A stack of four layers of electrons and holes

Fermions with the Coulomb interaction fill parallel planes, each with density 1/(πr_s²) and a neutralizing background in that plane, with no tunnelling. In Hartree units, we bound the ground-state energy per particle, ε, for d = 2, 5 and 10.

Layer | Height z | Charge | r_s | Flavours | Principal masses
1 | 0 | −1 | 3 | 4 | 0.5, 2.5
2 | d | −1 | 6 | 1 | 1, 5
3 | 2d | 1 | 5 | 1 | 0.5, 1
4 | 4d | 1 | 3 | 4 | 1, 5

Bounds on ε are rounded outwards (lower ones down, upper ones up). Gaps and the trial's gain come from the printed numbers.

A layer with ν flavours has kinetic energy at least t = 1/(ν m r_s²), and its Fermi sea has the exchange energy −8/(3π√ν r_s), with m the masses' geometric mean and exchange reduced by the ellipse. From above, each layer is independently a sea, a polarized sea or a crystal (a polarized determinant of Gaussians on a triangular lattice). Let x be its share of the particles.

Layer | Share x | t | Exchange | Best state | Kinetic | Potential
1 | 100/261 | 0.02485 | −0.136 | polarized | 0.0994 | −0.2719
2 | 25/261 | 0.01242 | −0.136 | crystal | 0.0289 | −0.1624
3 | 36/261 | 0.05657 | −0.168 | sea | 0.0566 | −0.1685
4 | 100/261 | 0.01242 | −0.136 | polarized | 0.0497 | −0.2719
So Σxt = 0.0233 and ε ≤ −0.179.

From below (Onsager, Lieb–Narnhofer), smear each charge of layer i, and its background, over a ball of radius Rᵢ, and let zᵢⱼ be the layers' distances. By Newton's theorem that can only lower repulsion, and leaves attraction alone if Rᵢ + Rⱼ ≤ zᵢⱼ. The smeared energy is positive, once the self-energies 3x/(5R) are added. A sheet's potential is −2πn|z|, so unsmearing the backgrounds costs xᵢ⟨|zᵢⱼ + h − h′| − zᵢⱼ⟩/r_s,j² for each ordered pair of layers, h and h′ being heights in their balls. Within a layer that's 18xR/(35r_s²). For hollow shells 3/5 and 18/35 become 1/2 and 2/3.

d = 2 | 1 | 2 | 3 | 4
R | 2.92 | 0.92 | 1.08 | 3.24
R/r_s | 0.97 | 0.15 | 0.22 | 1.1
self-energy | 0.0787 | 0.0625 | 0.0766 | 0.0710
own background | 0.0639 | 0.0013 | 0.0031 | 0.0709
Opposite charges about touch for 1–3 (2.92 + 1.08 ≤ 4) and 2–3 (0.92 + 1.08 ≤ 2). The overlap 1–2 (2.92 + 0.92 > 2) costs 0.0014. The remaining overlap 3–4 costs less than 0.0001. So ε ≥ 0.0233 − 0.2888 − 0.1392 − 0.0015, which certifies −0.407.

d = 5 | 1 | 2 | 3 | 4
R | 3.2 | 2.4 | 2.6 | 3.2
R/r_s | 1.1 | 0.40 | 0.52 | 1.1
self-energy | 0.0718 | 0.0239 | 0.0318 | 0.0718
own background | 0.0701 | 0.0033 | 0.0074 | 0.0701
Opposite charges about touch for 2–3 (2.4 + 2.6 ≤ 5). The overlap 1–2 costs less than 0.0001. So ε ≥ 0.0233 − 0.1993 − 0.1509 − 0.0001, which certifies −0.327.

d = 10 | 1 | 2 | 3 | 4
R | 3.2 | 5.2 | 4.8 | 3.2
R/r_s | 1.1 | 0.87 | 0.96 | 1.1
self-energy | 0.0718 | 0.0111 | 0.0172 | 0.0718
own background | 0.0701 | 0.0071 | 0.0136 | 0.0701
Opposite charges about touch for 2–3 (5.2 + 4.8 ≤ 10). No two layers' balls overlap. So ε ≥ 0.0233 − 0.1719 − 0.1609, which certifies −0.310.

ε ≥ | d = 2 | d = 5 | d = 10
equal shells | −0.539 (R = 1) | −0.333 (R = 2.5) | −0.330 (R = 2.8)
unequal shells | −0.396 | −0.332 | −0.322
unequal balls | −0.407 | −0.327 | −0.310
best gap/0.202, the trial's gain over Σxt | 107% | 73% | 65%